Density-matrix bounds for triacetylene (C₆H₂) as C2–C1–H1 bends, (6e, 6o)

The model geometry is linear, with these bond lengths in Å: C1–C2, C5–C6 1.21; C2–C3, C4–C5 1.35; C3–C4 1.22; C1–H1, C6–H2 1.05. From there the angle C2–C1–H1 is set to θ = 90°, 105°, 120°, 135°, 150°, 165° and 180°, the two arms turning rigidly. At each point H is the Coulomb Hamiltonian of 6 electrons in the 6 natural orbitals of a ¹A′ CASSCF/6-31G solution, with 16 inner orbitals (16 a′) kept full. This finite model is defined by its integrals in double precision, and its lower bounds say nothing about the continuum.

Orbitals at 165° (Cs labels; main atomic weights):
1 (a″): π(C–C); C3/C4 2p 52%, C2 2p 17%, C5 2p 16%
2 (a″): π(C1–C2, C5–C6); C2/C5 2p 52%, C6 2p 22%
3 (a″): mixed π; C3/C4 2p 44%, C6 2p 21%, C1 2p 20%
4 (a″): mixed π; C3/C4 2p 43%, C1/C6 2p 42%
5 (a″): π*(C1–C2, C5–C6); C5 2p 26%, C2 2p 26%, C1 2p 22%
6 (a″): π*(C–C); C3/C4 2p 52%, C2/C5 2p 33%

E(θ) is H's lowest singlet eigenvalue, in millihartree (mEh) from −228.098 hartree. The correlation energy will mean its depth below the restricted Hartree–Fock solution of H that is reached from Φ, the closed-shell determinant of these orbitals with most weight in that state. How do the lower bounds hold up along this path, and do MP2 or coupled cluster fall below them?

Energy bounds are rounded outwards (lower ones down, upper ones up), and MP2, CCSD and CCSD(T) energies towards E. The bounds' gaps, and the percentages that follow, come from the printed numbers.

⟨H⟩ is linear in the one- and two-electron density matrices (the moments), so its minimum under conditions that every state obeys is a lower bound, here certified in interval arithmetic. The minimizing moments are called the optimum. With annihilators a, occupations n = a†a and their total N, ⟨B†B⟩ ≥ 0 for any linear combination B of monomials aa (D), a†a† (Q) or a†a (G). For aaa (T1) or a†aa (T2), the three-electron terms cancel in ⟨B†B + BB†⟩ ≥ 0. The moments are spin-invariant, and obey the sum rules ⟨X(N − 6)⟩ = ⟨XS_z⟩ = 0 for X = 1 or a†a.

Full CI gives the trial state Ψ (¹A′), which is numerically exact, so the gaps below are the lower bounds' own slack.
θ | natural occupations | weight of Φ | correlation energy | E ≤
90° | 1.96 1.94 1.90 0.10 0.06 0.04 | 0.91 | 74.9 | 11.320
105° | 1.96 1.94 1.90 0.10 0.06 0.04 | 0.90 | 76.3 | −14.503
120° | 1.96 1.94 1.90 0.11 0.06 0.04 | 0.90 | 77.4 | −38.088
135° | 1.96 1.94 1.90 0.11 0.06 0.04 | 0.90 | 78.1 | −56.847
150° | 1.95 1.94 1.90 0.11 0.06 0.04 | 0.90 | 78.4 | −70.264
165° | 1.95 1.94 1.90 0.11 0.06 0.04 | 0.90 | 78.5 | −78.498
180° | 1.95 1.94 1.90 0.11 0.06 0.04 | 0.90 | 78.6 | −81.470

Lower bounds, with each gap as a share of the correlation energy:
θ | DQ | DQG | DQG+T1 | DQG+T1+T2
90° | −294 (408%) | 6.79 (6.0%) | 10.682 (0.85%) | 11.268 (0.069%)
105° | −328 (411%) | −18.97 (5.9%) | −15.146 (0.84%) | −14.557 (0.071%)
120° | −357 (412%) | −42.48 (5.7%) | −38.732 (0.83%) | −38.143 (0.071%)
135° | −379 (412%) | −61.17 (5.5%) | −57.491 (0.82%) | −56.902 (0.070%)
150° | −393 (412%) | −74.54 (5.5%) | −70.907 (0.82%) | −70.319 (0.070%)
165° | −401 (411%) | −82.75 (5.4%) | −79.140 (0.82%) | −78.554 (0.071%)
180° | −404 (410%) | −85.72 (5.4%) | −82.112 (0.82%) | −81.526 (0.071%)
mean seconds | 0.04 | 0.08 | 0.2 | 1.0

Next is the DQG optimum, uncertified. An eigenvalue is the least value of a condition's mean square over B with coefficients of norm 1 (– if above −10⁻⁵).
θ | DQG gap | largest difference from Ψ's occupations | T1 eigenvalue | T2 eigenvalue | gap closed by T1
90° | 4.53 | 0.0054 | −0.0066 | −0.011 | 86%
105° | 4.467 | 0.0058 | −0.0066 | −0.011 | 86%
120° | 4.392 | 0.0061 | −0.0065 | −0.011 | 85%
135° | 4.323 | 0.0062 | −0.0066 | −0.011 | 85%
150° | 4.276 | 0.0063 | −0.0066 | −0.011 | 85%
165° | 4.252 | 0.0064 | −0.0067 | −0.011 | 85%
180° | 4.25 | 0.0064 | −0.0067 | −0.011 | 85%

At 90°, where the DQG gap is largest in mEh, Ψ has the leading weights |222000⟩ 0.906, |220200⟩ 0.022, |211110⟩ 0.018 (digits are occupations of that point's natural orbitals, in order). The DQG optimum violates T1, for example on orbitals 1, 2 [π(C–C)], 3 [mixed π] and 5, 6 [π*(C–C)]. Take B₁ = a₅↑a₃↑a₂↑ and B₂ = a₆↑a₃↑a₁↑ (braces are anticommutators).
rounded mean of | Ψ | DQG
{B₁†, B₁} = n₂↑n₃↑n₅↑ + (1−n₂↑)(1−n₃↑)(1−n₅↑) = 1 − n₂↑ − n₃↑ − n₅↑ + n₂↑n₃↑ + n₂↑n₅↑ + n₃↑n₅↑ | 0.0054 | 0.0037
{B₂†, B₂} = n₁↑n₃↑n₆↑ + (1−n₁↑)(1−n₃↑)(1−n₆↑) | 0.0044 | 0.0025
{B₁†, B₂} = [n₃↑ + (1−n₃↑)]a†₂↑a†₅↑a₆↑a₁↑ = a†₂↑a†₅↑a₆↑a₁↑ | 0.0046 | 0.0042
In the last column the cross term's size exceeds the Cauchy–Schwarz limit √(0.0037×0.0025) = 0.0030. For B = B₁ − B₂, ⟨B†B + BB†⟩ = 0.0037 + 0.0025 − 2×0.0042 = −0.0022, against 0.0006 in Ψ. Alone, this 2×2 block gives E ≥ 6.81, closing 0.4% of the gap.

That optimum also violates T2, for example on orbitals 4 [π*(C3–C4, C5–C6)] and 5, 6 [π*(C–C)]. Take B₁ = a†₅↓a₆↑a₄↑ and B₂ = a†₆↓a₅↑a₄↑.
rounded mean of | Ψ | DQG
{B₁†, B₁} = n₄↑(1−n₅↓)n₆↑ + (1−n₄↑)n₅↓(1−n₆↑) = n₅↓ − n₄↑n₅↓ + n₄↑n₆↑ − n₅↓n₆↑ | 0.0123 | 0.0088
{B₂†, B₂} = n₄↑n₅↑(1−n₆↓) + (1−n₄↑)(1−n₅↑)n₆↓ | 0.0066 | 0.0042
{B₁†, B₂} = −[n₄↑ + (1−n₄↑)]a†₆↑a†₆↓a₅↓a₅↑ = −a†₆↑a†₆↓a₅↓a₅↑ | −0.0053 | −0.0075
In the last column the cross term's size exceeds the Cauchy–Schwarz limit √(0.0088×0.0042) = 0.0061. For B = B₁ + B₂, ⟨B†B + BB†⟩ = 0.0088 + 0.0042 − 2×0.0075 = −0.0020, against 0.0083 in Ψ. Alone, this 2×2 block gains next to nothing.

At 165°, Ψ has the leading weights |222000⟩ 0.898, |220200⟩ 0.022, |211110⟩ 0.020. The DQG optimum violates T1, for example on orbitals 1 [π(C–C)], 2 [π(C1–C2, C5–C6)], 3, 4 [mixed π], 5 [π*(C1–C2, C5–C6)] and 6 [π*(C–C)]. Take B₁ = a₄↑a₃↑a₂↑, B₂ = a₅↑a₃↑a₁↑ and B₃ = a₆↑a₃↑a₂↑.
rounded mean of | Ψ | DQG
{B₁†, B₁} = n₂↑n₃↑n₄↑ + (1−n₂↑)(1−n₃↑)(1−n₄↑) = 1 − n₂↑ − n₃↑ − n₄↑ + n₂↑n₃↑ + n₂↑n₄↑ + n₃↑n₄↑ | 0.0110 | 0.0103
{B₂†, B₂} = n₁↑n₃↑n₅↑ + (1−n₁↑)(1−n₃↑)(1−n₅↑) | 0.0128 | 0.0098
{B₃†, B₃} = n₂↑n₃↑n₆↑ + (1−n₂↑)(1−n₃↑)(1−n₆↑) | 0.0069 | 0.0030
{B₁†, B₂} = [n₃↑ + (1−n₃↑)]a†₂↑a†₄↑a₅↑a₁↑ = a†₂↑a†₄↑a₅↑a₁↑ | 0.0068 | 0.0070
{B₁†, B₃} = [n₂↑n₃↑ − (1−n₂↑)(1−n₃↑)]a†₄↑a₆↑ = −(1 − n₂↑ − n₃↑)a†₄↑a₆↑ | 0.0022 | 0.0018
{B₂†, B₃} = [n₃↑ + (1−n₃↑)]a†₁↑a†₅↑a₆↑a₂↑ = a†₁↑a†₅↑a₆↑a₂↑ | −0.0056 | −0.0058
For B = B₁ − B₂ − B₃, the last column gives ⟨B†B + BB†⟩ = 0.0103 + 0.0098 + 0.0030 − 2×0.0070 − 2×0.0018 − 2×0.0058 = −0.0061, against 0.0015 in Ψ. Alone, this 3×3 block gives E ≥ −82.68, closing 1.6% of the gap.

That optimum also violates T2, for example on orbitals 4 [mixed π], 5 [π*(C1–C2, C5–C6)] and 6 [π*(C–C)]. Take B₁ = a†₅↓a₆↑a₄↑ and B₂ = a†₆↓a₅↑a₄↑.
rounded mean of | Ψ | DQG
{B₁†, B₁} = n₄↑(1−n₅↓)n₆↑ + (1−n₄↑)n₅↓(1−n₆↑) = n₅↓ − n₄↑n₅↓ + n₄↑n₆↑ − n₅↓n₆↑ | 0.0136 | 0.0101
{B₂†, B₂} = n₄↑n₅↑(1−n₆↓) + (1−n₄↑)(1−n₅↑)n₆↓ | 0.0068 | 0.0033
{B₁†, B₂} = −[n₄↑ + (1−n₄↑)]a†₆↑a†₆↓a₅↓a₅↑ = −a†₆↑a†₆↓a₅↓a₅↑ | −0.0047 | −0.0074
In the last column the cross term's size exceeds the Cauchy–Schwarz limit √(0.0101×0.0033) = 0.0058. For B = B₁ + 2B₂, ⟨B†B + BB†⟩ = 0.0101 + 4×0.0033 − 4×0.0074 = −0.0063, against 0.0220 in Ψ. Alone, this 2×2 block gains next to nothing.

At 180°, Ψ has the leading weights |222000⟩ 0.898, |220200⟩ 0.022, |211110⟩ 0.020. The DQG optimum violates T1, for example on orbitals 1 [π(C–C)], 2 [π(C1–C2, C5–C6)], 3, 4 [mixed π], 5 [π*(C1–C2, C5–C6)] and 6 [π*(C–C)]. Take B₁ = a₄↑a₃↑a₂↑, B₂ = a₅↑a₃↑a₁↑ and B₃ = a₆↑a₃↑a₂↑.
rounded mean of | Ψ | DQG
{B₁†, B₁} = n₂↑n₃↑n₄↑ + (1−n₂↑)(1−n₃↑)(1−n₄↑) = 1 − n₂↑ − n₃↑ − n₄↑ + n₂↑n₃↑ + n₂↑n₄↑ + n₃↑n₄↑ | 0.0110 | 0.0103
{B₂†, B₂} = n₁↑n₃↑n₅↑ + (1−n₁↑)(1−n₃↑)(1−n₅↑) | 0.0128 | 0.0098
{B₃†, B₃} = n₂↑n₃↑n₆↑ + (1−n₂↑)(1−n₃↑)(1−n₆↑) | 0.0069 | 0.0030
{B₁†, B₂} = [n₃↑ + (1−n₃↑)]a†₂↑a†₄↑a₅↑a₁↑ = a†₂↑a†₄↑a₅↑a₁↑ | 0.0068 | 0.0071
{B₁†, B₃} = [n₂↑n₃↑ − (1−n₂↑)(1−n₃↑)]a†₄↑a₆↑ = −(1 − n₂↑ − n₃↑)a†₄↑a₆↑ | 0.0023 | 0.0018
{B₂†, B₃} = [n₃↑ + (1−n₃↑)]a†₁↑a†₅↑a₆↑a₂↑ = a†₁↑a†₅↑a₆↑a₂↑ | −0.0056 | −0.0058
For B = B₁ − B₂ − B₃, the last column gives ⟨B†B + BB†⟩ = 0.0103 + 0.0098 + 0.0030 − 2×0.0071 − 2×0.0018 − 2×0.0058 = −0.0063, against 0.0013 in Ψ. Alone, this 3×3 block, the better of two tried, gives E ≥ −85.64, closing 1.9% of the gap.

MP2, CCSD (iterated from the CISD amplitudes) and CCSD(T) are floating-point values for the same H, on the restricted Hartree–Fock solution that Φ relaxes to.
θ | HOMO–LUMO gap (hartree) | MP2 | CCSD | CCSD(T)
90° | 0.47 | 43.2 | 11.67 | 11.418
105° | 0.47 | 18.2 | −14.16 | −14.409
120° | 0.47 | −4.8 | −37.75 | −37.998
135° | 0.47 | −23.1 | −56.51 | −56.761
150° | 0.47 | −36.3 | −69.93 | −70.180
165° | 0.47 | −44.5 | −78.17 | −78.415
180° | 0.47 | −47.5 | −81.14 | −81.387
All the values shown lie above the upper bounds, and so above E.

One point's lower bound and another's upper bound enclose E(90°) − E(180°), which the trial energies put at 92.79.
conditions | at least | at most | width over that
DQG | 6.79 − (−81.470) = 88.26 | 11.320 − (−85.72) = 97.04 | 9.5%
DQG+T1 | 10.682 − (−81.470) = 92.152 | 11.320 − (−82.112) = 93.432 | 1.4%
DQG+T1+T2 | 11.268 − (−81.470) = 92.738 | 11.320 − (−81.526) = 92.846 | 0.12%
DQG+T1 proves that 180° is the lowest of these points in this orbital space, whereas DQG cannot rule out 165°.